A parabolic quantum dot with Dresselhaus coupling in a magnetic field

An electron in the continuum plane has H = ½π² + 18r² + 0.75(σ_xπ_x − σ_yπ_y) + ½σ_z, with π = p + 1.75(−y, x) for a field B = 3.5, Pauli matrices σ and ħ = m = e = 1. Enclose E, the lowest level with J = L_z − σ_z/2 = −1/2.

Bounds, including intermediate ones, are rounded outwards (lower ones down, upper ones up). Relative gaps and percentages come from the printed numbers.

The Fock–Darwin frequencies are Ω = √(36 + 3.0625) = 6.25 and Ω ± B/2 = 8 and 4.5. With n₊ and n₋ circular quanta, L_z = n₊ − n₋ and the energy is 6.25 + 8n₊ + 4.5n₋ + ½σ_z. The coupling raises n₊ while turning ↓ to ↑, with the squared element (0.75·8)²(n₊ + 1)/6.25 = 5.76(n₊ + 1), and raises n₋ while turning ↑ to ↓, with 1.8225(n₋ + 1). The sector is a chain with energies aᵢ and bonds bᵢ from i to i + 1:
i | n₊, n₋, spin | aᵢ | bᵢ²
0 | 0, 0, ↑ | 6.75 | 1.8225
1 | 0, 1, ↓ | 10.25 | 5.76
2 | 1, 1, ↑ | 19.25 | 3.645
3 | 1, 2, ↓ | 22.75 | 11.52
4 | 2, 2, ↑ | 31.75 | 5.4675
5 | 2, 3, ↓ | 35.25 | 17.28
6 | 3, 3, ↑ | 44.25 | 7.29

Read as a gauge field, the coupling costs 0.5625, and the diamagnetic inequality gives H ≥ 6 − 0.5625 − 0.5 = 4.9375. Completing a square on each mode instead leaves 6.25 − 0.5 − 0.72 for ↓ and 6.25 + 0.5 − 0.405 for ↑, so H ≥ 5.03.

Cutting the chain gives upper bounds. For lower bounds, Cauchy–Schwarz trades each bond b of the tail for shifts −w and −b²/w of its two sites. If the tail then stays above ε, there are at most as many levels below ε as negative pivots dᵢ = aᵢ − ε − bᵢ²/dᵢ₊₁.

Keep 3 sites, with w alternating between 0.23 and 0.47 from b₂ on. Site 3 becomes 22.75 − 0.47 − 3.645/0.23 ≥ 6.43217, and site 4 becomes 31.75 − 0.23 − 11.52/0.47 ≥ 7.00936. Every two sites these rise by 4.6 and 0.24. At ε = 6.23822:
  d₂ = 13.01178 − 0.23 ≈ 12.78178
  d₁ = 4.01178 − 5.76/12.78178 ≈ 3.5611385
  d₀ = 0.51178 − 1.8225/3.5611385 ≈ 0.0000055
With no negative pivots, E ≥ 6.23822. The plain cut at ε = 6.23922 has
  d₂ = 13.01078
  d₁ = 4.01078 − 5.76/13.01078 ≈ 3.5680702
  d₀ = 0.51078 − 1.8225/3.5680702 ≈ −0.00000031
With one negative pivot, E ≤ 6.23922.

Keep 5 sites, with w alternating between 0.2 and 0.47 from b₄ on. Site 5 becomes 35.25 − 0.47 − 5.4675/0.2 ≥ 7.44250000, and site 6 becomes 44.25 − 0.2 − 17.28/0.47 ≥ 7.28404255. Every two sites these rise by 3.4 and 0.24. At ε = 6.23823795:
  d₄ = 25.51176205 − 0.2 ≈ 25.311762
  d₃ = 16.51176205 − 11.52/25.311762 ≈ 16.0566377
  d₂ = 13.01176205 − 3.645/16.0566377 ≈ 12.78475313
  d₁ = 4.01176205 − 5.76/12.78475313 ≈ 3.561225388
  d₀ = 0.51176205 − 1.8225/3.561225388 ≈ 0.0000000014
With no negative pivots, E ≥ 6.23823795. The plain cut at ε = 6.23823818 has
  d₄ = 25.51176182
  d₃ = 16.51176182 − 11.52/25.51176 ≈ 16.0602054
  d₂ = 13.01176182 − 3.645/16.0602054 ≈ 12.78480333
  d₁ = 4.01176182 − 5.76/12.78480333 ≈ 3.561226927
  d₀ = 0.51176182 − 1.8225/3.561226927 ≈ −0.0000000074
With one negative pivot, E ≤ 6.23823818.

In exact arithmetic, with gaps relative to the oscillator energy 6.25:
sites | first w | lower | upper | relative gap | seconds
1 | 0.52 | 6.22 | 6.76 | 0.086 | 0.03
2 | 0.47 | 6.235 | 6.290 | 0.0088 | 0.04
3 | 0.23 | 6.23822 | 6.23922 | 1.6e-4 | 0.04
4 | 0.47 | 6.238237 | 6.238266 | 4.6e-6 | 0.04
5 | 0.2 | 6.23823795 | 6.23823818 | 3.7e-8 | 0.04

The eigenstate's weights on sites 0 to 4 are about 0.8704, 0.1251, 0.0044, 6.2e-5 and 1.1e-6 (uncertified). They give ⟨σ_z⟩ ≈ 0.750. Second-order perturbation theory from site 0 gives 6.75 − 1.8225/3.5 ≈ 6.22929, which is below the best lower bound by 0.14% of 6.25.

The lowest level at six values of J:
J | without the coupling | lower | upper
3/2 | 13.75 | 12.59908 | 12.59909
1/2 | 5.75 | 5.14136 | 5.14137
−1/2 | 6.75 | 6.23823 | 6.23824
−3/2 | 11.25 | 10.33335 | 10.33336
−5/2 | 15.75 | 14.48742 | 14.48743
−7/2 | 20.25 | 18.68030 | 18.68031
Of these, J = 1/2 is the lowest. Any other J has n₊ ≥ 2 or n₋ ≥ 4, so its quanta carry at least 16. Completing squares with a share 0.2 of that energy absorbs the coupling, and leaves at least 6.25 + 0.8·16 + min(−0.5 − 0.72/0.2, 0.5 − 0.405/0.2) ≥ 14.950, so J = 1/2 is the ground state.